Counting the levels of the cubic soft-core Coulomb potential

In the continuum in three dimensions, H = −½∇² + V(r) in atomic units, with V(r) = −1/(r³ + 125)^(1/3). For E = −0.006, −0.01 and −0.024, limit the number N(ℓ) of levels below E with angular momentum ℓ, and the total Σ(2ℓ + 1)N(ℓ).

Limits and their constants are rounded outwards to the digits shown (lower ones down, upper ones up), before being turned into whole counts. The tables' limits and the percentages come from the printed numbers.

In t = ln r, N(ℓ) counts the levels of −d²/dt² − q below −λ², where λ = ℓ + ½ and q = r²(E − V)/0.5. At E = −0.006, q = 2r²/(125 + r³)^(1/3) − 0.012r², which peaks at r ≈ 83 and vanishes at 167. As q ≤ 83.33 ≤ 9.5², only ℓ ≤ 8 can count (Hardy). Each nodal interval needs its own share of ∫q₊^p dt, where q₊ = max(q, 0) (Bargmann for p = 1, otherwise Glaser–Martin–Grosse–Thirring):
∫q₊ dt ≈ 159.824, times 1/2, gives N ≤ 79.92/λ
∫q₊² dt ≈ 9180.3, times 3/16, gives N ≤ 1722/λ³
∫q₊⁴ dt ≈ 4.3996×10⁷, times 945/8192, gives N ≤ 5076000/λ⁷
∫√q₊ dt ≈ 25.220, times 2/π, gives N ≤ 16.06, as V is monotonic (Calogero–Cohn)
Solvable wells in t, with y ∝ r^b, give both limits. Morse's c + A(2y − y²) has ⌈(√A − √(λ² − c))/|b| − ½⌉ levels. A negative count means none. Interval arithmetic proves:
(a) Aimed at ℓ = 0, y = r/83 allows q ≥ −2.77 + 85(2y − y²), so N ≥ ⌈8.719 − √(λ² + 2.77)⌉.
(b) Aimed at ℓ = 6, y = r/83 allows q ≤ 2.39 + 81(2y − y²), so N ≤ ⌈8.500 − √(λ² − 2.39)⌉ for λ² > 2.39.
(c) Aimed at ℓ = 0, y = r/90 allows q ≤ 89(2y − y²), so N ≤ ⌈8.934 − λ⌉.
The table has the three integral limits that depend on λ, which are to be rounded down, and the lettered ones, which are to be rounded up. Then come the range that all the limits prove, Calogero and Cohn's included, and the true N from a validated node count.
ℓ | p=1 | p=2 | p=4 | (a) | (b) | (c) | proved | N
0 | 159.9 | 13800 | 650000000 | 6.98 | none | 8.44 | 7–9 | 8
1 | 53.3 | 511 | 298000 | 6.47 | none | 7.44 | 7–8 | 7
2 | 31.97 | 111 | 8320 | 5.71 | 6.54 | 6.44 | 6–7 | 6
3 | 22.9 | 40.2 | 789 | 4.84 | 5.36 | 5.44 | 5–6 | 6
4 | 17.8 | 18.9 | 136 | 3.92 | 4.28 | 4.44 | 4–5 | 5
5 | 14.6 | 10.4 | 33.4 | 2.97 | 3.23 | 3.44 | 3–4 | 4
6 | 12.3 | 6.28 | 10.4 | 2.009 | 2.19 | 2.44 | 3 | 3
7 | 10.7 | 4.09 | 3.81 | 1.03 | 1.17 | 1.44 | 2 | 2
8 | 9.41 | 2.81 | 1.59 | 0.05 | 0.15 | 0.44 | 1 | 1
The total, 276, is bracketed by 7 + 21 + 30 + 35 + 36 + 33 + 39 + 30 + 17 = 248 and 9 + 24 + 35 + 42 + 45 + 44 + 39 + 30 + 17 = 285. For ℓ ≤ 8, Bargmann alone allows 1393, and all the integrals 650. Numerically, as λ rises from ½, N drops at λ ≈ 0.97, 2.39, 3.55, 4.60, 5.62, 6.62, 7.63 and 8.63. These have Σλ ≈ 40.01 and Σλ³ ≈ 1711, which are 50% and 99% of their Lieb–Thirring limits, 79.92 and 1722.

At E = −0.01, q = 2r²/(125 + r³)^(1/3) − 0.02r², which peaks at r ≈ 50 and vanishes at 100. As q ≤ 49.97 ≤ 7.5², only ℓ ≤ 6 can count. The integrals are about 93.160, 3258.9, 5662600 and 18.740, so N ≤ 46.58/λ, 611.1/λ³, 653300/λ⁷ and 11.94.
(a) Aimed at ℓ = 0, y = r/50 allows q ≥ −3.04 + 53(2y − y²), so N ≥ ⌈6.780 − √(λ² + 3.04)⌉.
(b) Aimed at ℓ = 0, y = r/50 allows q ≤ 50(2y − y²), so N ≤ ⌈6.572 − λ⌉.
ℓ | p=1 | p=2 | p=4 | (a) | (b) | proved | N
0 | 93.2 | 4890 | 83700000 | 4.96 | 6.08 | 5–7 | 6
1 | 31.1 | 182 | 38300 | 4.48 | 5.08 | 5–6 | 5
2 | 18.7 | 39.2 | 1080 | 3.73 | 4.08 | 4–5 | 4
3 | 13.4 | 14.3 | 102 | 2.86 | 3.08 | 3–4 | 3
4 | 10.4 | 6.71 | 17.5 | 1.95 | 2.08 | 2–3 | 3
5 | 8.47 | 3.68 | 4.30 | 1.01 | 1.08 | 2 | 2
6 | 7.17 | 2.23 | 1.34 | 0.05 | 0.08 | 1 | 1
The total, 124, is bracketed by 5 + 15 + 20 + 21 + 18 + 22 + 13 = 114 and 7 + 18 + 25 + 28 + 27 + 22 + 13 = 140.

At E = −0.024, q = 2r²/(125 + r³)^(1/3) − 0.048r², which peaks at r ≈ 21 and vanishes at 41.6. As q ≤ 20.65 ≤ 5.5², only ℓ ≤ 4 can count. The integrals are about 34.846, 516.81, 157160 and 10.805, so N ≤ 17.43/λ, 96.91/λ³, 18130/λ⁷ and 6.88.
(a) Aimed at ℓ = 0, y = r/21 allows q ≥ −3.49 + 24(2y − y²), so N ≥ ⌈4.398 − √(λ² + 3.49)⌉.
(b) Aimed at ℓ = 0, y = r/21 allows q ≤ 21(2y − y²), so N ≤ ⌈4.083 − λ⌉.
ℓ | p=1 | p=2 | p=4 | (a) | (b) | proved | N
0 | 34.9 | 776 | 2330000 | 2.46 | 3.59 | 3–4 | 3
1 | 11.7 | 28.8 | 1070 | 2.002 | 2.59 | 3 | 3
2 | 6.98 | 6.21 | 29.8 | 1.27 | 1.59 | 2 | 2
3 | 4.98 | 2.27 | 2.82 | 0.43 | 0.59 | 1 | 1
4 | 3.88 | 1.07 | 0.49 | −0.48 | −0.41 | 0 | 0
The total, 29, is bracketed by 3 + 9 + 10 + 7 = 29 and 4 + 9 + 10 + 7 = 30.